Kerr modes with hopping on an infinite chain of corner-sharing squares

The a are boson annihilation operators, with no limit on the numbers n = a†a. H is the sum of h over all shifts of the site numbers by multiples of 3. Enclose the ground-state energy per cell, e₀, for
  (a) h = a₁†²a₁² + 2a₂†²a₂² + 2a₃†²a₃² − (2a₂†a₁ + 2a₃†a₁ + 6a₁² + 4a₄†a₂ + 2a₂² + 4a₄†a₃ + 2a₃² + h.c.)
  (b) h = −4a₂†a₂ − 4a₃†a₃ + a₁†²a₁² + a₂†²a₂² + a₃†²a₃² − (6a₂†a₁ + 6a₃†a₁ + 4a₁² + 3a₄†a₂ + 2a₂² + 3a₄†a₃ + 2a₃² + h.c.)
  (c) h = 4a₁†a₁ + 4a₂†a₂ + 4a₃†a₃ + 3a₁†²a₁² + a₂†²a₂² + a₃†²a₃² − (4a₂†a₁ + a₃†a₁ + 4a₁² + 4a₄†a₂ + 4a₂² + 4a₄†a₃ + h.c.)
  (d) h = −2a₁†a₁ + 6a₂†a₂ + 6a₃†a₃ + a₁†²a₁² + a₂†²a₂² + a₃†²a₃² − (a₂†a₁ + 3a₃†a₁ + 2a₁² + 2a₄†a₂ + 3a₂² + 3a₄†a₃ + 2a₃² + h.c.)

Bounds are rounded outwards (lower ones down, upper ones up). Percentages come from the rounded numbers as printed.

(a) With |A|² = A†A, put each term that changes the n's into a square:
  (1/3)|2a₁ − 3a₂|² = (4/3)a₁†a₁ + 3a₂†a₂ − (2a₂†a₁ + h.c.)
  (1/3)|2a₁ − 3a₃|² = (4/3)a₁†a₁ + 3a₃†a₃ − (2a₃†a₁ + h.c.)
  (2/3)|3a₂ − 2a₄|² = 6a₂†a₂ + (8/3)a₄†a₄ − (4a₄†a₂ + h.c.)
  (2/3)|3a₃ − 2a₄|² = 6a₃†a₃ + (8/3)a₄†a₄ − (4a₄†a₃ + h.c.)
  (3/5)|−10 + a₁²|² = 60 + (3/5)a₁†²a₁² − (6a₁² + h.c.)
  (2/3)|−3 + a₂²|² = 6 + (2/3)a₂†²a₂² − (2a₂² + h.c.)
  (2/3)|−3 + a₃²|² = 6 + (2/3)a₃†²a₃² − (2a₃² + h.c.)
Since a†²a² = n(n − 1), what is left, up to shifts, is −72 and a function of each whole number n:
  (2/5)n₁(n₁ − 1) − 8n₁ ≥ −44, at n₁ = 10
  (4/3)n₂(n₂ − 1) − 9n₂ ≥ −20, at n₂ = 4
  (4/3)n₃(n₃ − 1) − 9n₃ ≥ −20, at n₃ = 4
The squares are nonnegative, so adding all this gives e₀ ≥ −156.

For an upper bound, take coherent states with α = (3.2, 1.8, 1.8) in every cell, which replace each a and a† by its α. Then ⟨h⟩ = 104.8576 + 2·10.4976 + 2·10.4976 − 4·5.76 − 4·5.76 − 12·10.24 − 8·5.76 − 4·3.24 − 8·5.76 − 4·3.24 = −140.192.

Hence −156 ≤ e₀ ≤ −140.192, a gap of 11% of the trial energy's depth below the vacuum (at 0).

(b) Take
  6|a₁ − a₂|² = 6a₁†a₁ + 6a₂†a₂ − (6a₂†a₁ + h.c.)
  6|a₁ − a₃|² = 6a₁†a₁ + 6a₃†a₃ − (6a₃†a₁ + h.c.)
  (1/4)|4a₂ − 3a₄|² = 4a₂†a₂ + (9/4)a₄†a₄ − (3a₄†a₂ + h.c.)
  (1/4)|4a₃ − 3a₄|² = 4a₃†a₃ + (9/4)a₄†a₄ − (3a₄†a₃ + h.c.)
  (1/3)|−12 + a₁²|² = 48 + (1/3)a₁†²a₁² − (4a₁² + h.c.)
  (2/9)|−9 + a₂²|² = 18 + (2/9)a₂†²a₂² − (2a₂² + h.c.)
  (2/9)|−9 + a₃²|² = 18 + (2/9)a₃†²a₃² − (2a₃² + h.c.)
What is left, up to shifts, is −84 and
  (2/3)n₁(n₁ − 1) − (33/2)n₁ ≥ −221/2, at n₁ = 13
  (7/9)n₂(n₂ − 1) − 14n₂ ≥ −70, at n₂ = 9
  (7/9)n₃(n₃ − 1) − 14n₃ ≥ −70, at n₃ = 9
So e₀ ≥ −669/2 = −334.5.

For an upper bound, take coherent states with α = (3.5, 3, 3) in every cell. Then ⟨h⟩ = −4·9 − 4·9 + 150.0625 + 81 + 81 − 12·10.5 − 12·10.5 − 8·12.25 − 6·10.5 − 4·9 − 6·10.5 − 4·9 = −307.9375.

Hence −334.5 ≤ e₀ ≤ −307.9375, a gap of 8.6% of the trial energy's depth below the vacuum (at 0).

(c) Take
  (1/3)|4a₁ − 3a₂|² = (16/3)a₁†a₁ + 3a₂†a₂ − (4a₂†a₁ + h.c.)
  (1/6)|2a₁ − 3a₃|² = (2/3)a₁†a₁ + (3/2)a₃†a₃ − (a₃†a₁ + h.c.)
  (1/5)|4a₂ − 5a₄|² = (16/5)a₂†a₂ + 5a₄†a₄ − (4a₄†a₂ + h.c.)
  (1/3)|4a₃ − 3a₄|² = (16/3)a₃†a₃ + 3a₄†a₄ − (4a₄†a₃ + h.c.)
  (4/3)|−3 + a₁²|² = 12 + (4/3)a₁†²a₁² − (4a₁² + h.c.)
  (4/5)|−5 + a₂²|² = 20 + (4/5)a₂†²a₂² − (4a₂² + h.c.)
What is left, up to shifts, is −32 and
  (5/3)n₁(n₁ − 1) − 10n₁ ≥ −20, at n₁ = 3
  (1/5)n₂(n₂ − 1) − (11/5)n₂ ≥ −36/5, at n₂ = 6
  n₃(n₃ − 1) − (17/6)n₃ ≥ −11/3, at n₃ = 2
So e₀ ≥ −943/15 ≥ −62.8667.

For an upper bound, take coherent states with α = (1.8, 2.2, 1.2) in every cell. Then ⟨h⟩ = 4·3.24 + 4·4.84 + 4·1.44 + 3·10.4976 + 23.4256 + 2.0736 − 8·3.96 − 2·2.16 − 8·3.24 − 8·3.96 − 8·4.84 − 8·2.16 = −54.528.

Hence −62.8667 ≤ e₀ ≤ −54.528, a gap of 15% of the trial energy's depth below the vacuum (at 0).

(d) Take
  (1/2)|a₁ − 2a₂|² = (1/2)a₁†a₁ + 2a₂†a₂ − (a₂†a₁ + h.c.)
  (1/4)|3a₁ − 4a₃|² = (9/4)a₁†a₁ + 4a₃†a₃ − (3a₃†a₁ + h.c.)
  |2a₂ − a₄|² = 4a₂†a₂ + a₄†a₄ − (2a₄†a₂ + h.c.)
  (1/4)|4a₃ − 3a₄|² = 4a₃†a₃ + (9/4)a₄†a₄ − (3a₄†a₃ + h.c.)
  (1/3)|−6 + a₁²|² = 12 + (1/3)a₁†²a₁² − (2a₁² + h.c.)
  |−3 + a₂²|² = 9 + a₂†²a₂² − (3a₂² + h.c.)
  (2/3)|−3 + a₃²|² = 6 + (2/3)a₃†²a₃² − (2a₃² + h.c.)
What is left, up to shifts, is −27 and
  (2/3)n₁(n₁ − 1) − 8n₁ ≥ −28, at n₁ = 6
  nothing on site 2
  (1/3)n₃(n₃ − 1) − 2n₃ ≥ −4, at n₃ = 3
So e₀ ≥ −59.

For an upper bound, take coherent states with α = (2.4, 1.6, 1.8) in every cell. Then ⟨h⟩ = −2·5.76 + 6·2.56 + 6·3.24 + 33.1776 + 6.5536 + 10.4976 − 2·3.84 − 6·4.32 − 4·5.76 − 4·3.84 − 6·2.56 − 6·4.32 − 4·3.24 = −52.7312.

Hence −59 ≤ e₀ ≤ −52.7312, a gap of 12% of the trial energy's depth below the vacuum (at 0).